The first gap of a non-separable two-dimensional optical lattice, without searching the zone

An atom in the infinite continuum has H = −(∂x² + 1.5∂y²) + V, of period 2π in each coordinate, with

V = −C₁ − 1.5 C₂ − 0.4 C₃ + 0.6 C₄ − 1.5 C₅
C₁ = cos x
C₂ = cos y
C₃ = cos 2x
C₄ = cos x cos y
C₅ = cos 2y

All quantities are dimensionless, and Eₙ(k) is the nth Bloch level. Bound Δ = min E₂(k) − max E₁(k).

Bounds are rounded outwards (lower ones down, upper ones up). Percentages and bounds on Δ come from the printed numbers.

First compare with separable potentials. For factors in [−1, 1], a product falls short of 1 by at most the sum of their shortfalls, and is at most the mean of their squares. Both bounds are exact at the origin:

−1 + cos x + cos y ≤ C₄ ≤ 1/2 + (1/4) cos 2x + (1/4) cos 2y
V ≥ V₋ = −0.6 − 0.4 cos x − 0.4 cos 2x − 0.9 cos y − 1.5 cos 2y
V ≤ V₊ = 0.3 − cos x − 0.25 cos 2x − 1.5 cos y − 1.35 cos 2y

Their bands are sums of one-dimensional bands, whose edges are periodic or antiperiodic levels. Leaving out the constants:

axis | V₋: band 1 starts above | V₋: band 2 starts above | V₊: band 1 ends below
x | −0.118 | 0.443 | −0.406
y | −0.579 | 0.733 | −0.934

So E₁ ≤ 0.3 − 0.406 − 0.934 = −1.04 and, exciting along x, E₂ ≥ −0.6 + 0.443 − 0.579 = −0.736. That proves Δ ≥ 0.304.

Next put walls at x, y = ±π. Every Bloch state is allowed by free (Neumann) walls, and every state within hard (Dirichlet) walls obeys any Bloch condition. So at all k, E₂ is at least the second free level N₂, and E₁ at most the first hard level D₁. The box's states separate by parity. Term by term V ≥ −(1×1 + 1.5×1 + 0.4×1 + 0.6×1 + 1.5×1) = −5, and subdividing the cell proves V ≥ v = −3.81.

The factor cosⁿ(x/2) vanishes on the walls, and has ⟨−∂x²⟩ = n²/(8n − 4) and ⟨cos hx⟩ = n!²/[(n − h)!(n + h)!]. The product with n = 2 and 4 has kinetic energy 1/3 + 6/7, and ⟨C₁⟩ = 2/3, ⟨C₂⟩ = 4/5, ⟨C₃⟩ = 1/6, ⟨C₄⟩ = 8/15 and ⟨C₅⟩ = 2/5. So D₁ ≤ −1.022.

N₂ is the least of the second all-even free level and the other parities' lowest ones.

In large bases of sines and cosines, Ritz's method and a Schur complement, with V ≥ −3.81 on the omitted functions, give:

walls | first function | its energy | lowest level | second level
free | 1 | 0 | [−1.211, −1.210] | [−0.085, −0.084]
free | sin(y/2) | 1.125 | [0.361, 0.362] | –
free | sin(x/2) | 0.75 | [−0.50871, −0.50870] | –
free | sin(x/2) sin(y/2) | 2.025 | [1.774, 1.775] | –
hard | cos(x/2) cos(y/2) | −0.475 | [−1.11316, −1.11315] | –

So N₂ ≥ −0.50871, from the sin(x/2) level, D₁ ≤ −1.11315, and Δ ≥ 0.60444. Conversely, E₂ ≤ −0.50870 at k = (1/2, 0) and E₁ ≥ −1.11316 at (1/2, 1/2), so Δ ≤ 0.60446. Reflected in the walls, a box's states are Bloch states, and here the walls lose nothing within the precision. Smaller bases, with at least one function for each level, fall short of that upper bound on Δ as follows.

kinetic energy up to | free functions | N₂ ≥ | D₁ ≤ | Δ ≥ | relative shortfall | time
1 | 5 | −2.67 | −0.47 | −2.20 | 464% | 9 ms
2.5 | 10 | −1.25 | −0.47 | −0.78 | 229% | 27 ms
5 | 17 | −0.83 | −1.00 | 0.17 | 72% | 8 ms
10 | 33 | −0.520 | −1.105 | 0.585 | 3.2% | 8 ms
20 | 60 | −0.50898 | −1.11285 | 0.60387 | 0.098% | 11 ms
40 | 117 | −0.50871 | −1.11315 | 0.60444 | 0.0033% | 13 ms

Moving one pair of walls to 0 and 2π gives N₂ ≥ −1.151 and D₁ ≤ −0.494 for x; N₂ ≥ −1.178 and D₁ ≤ 0.375 for y. Each of these fails to separate the bands.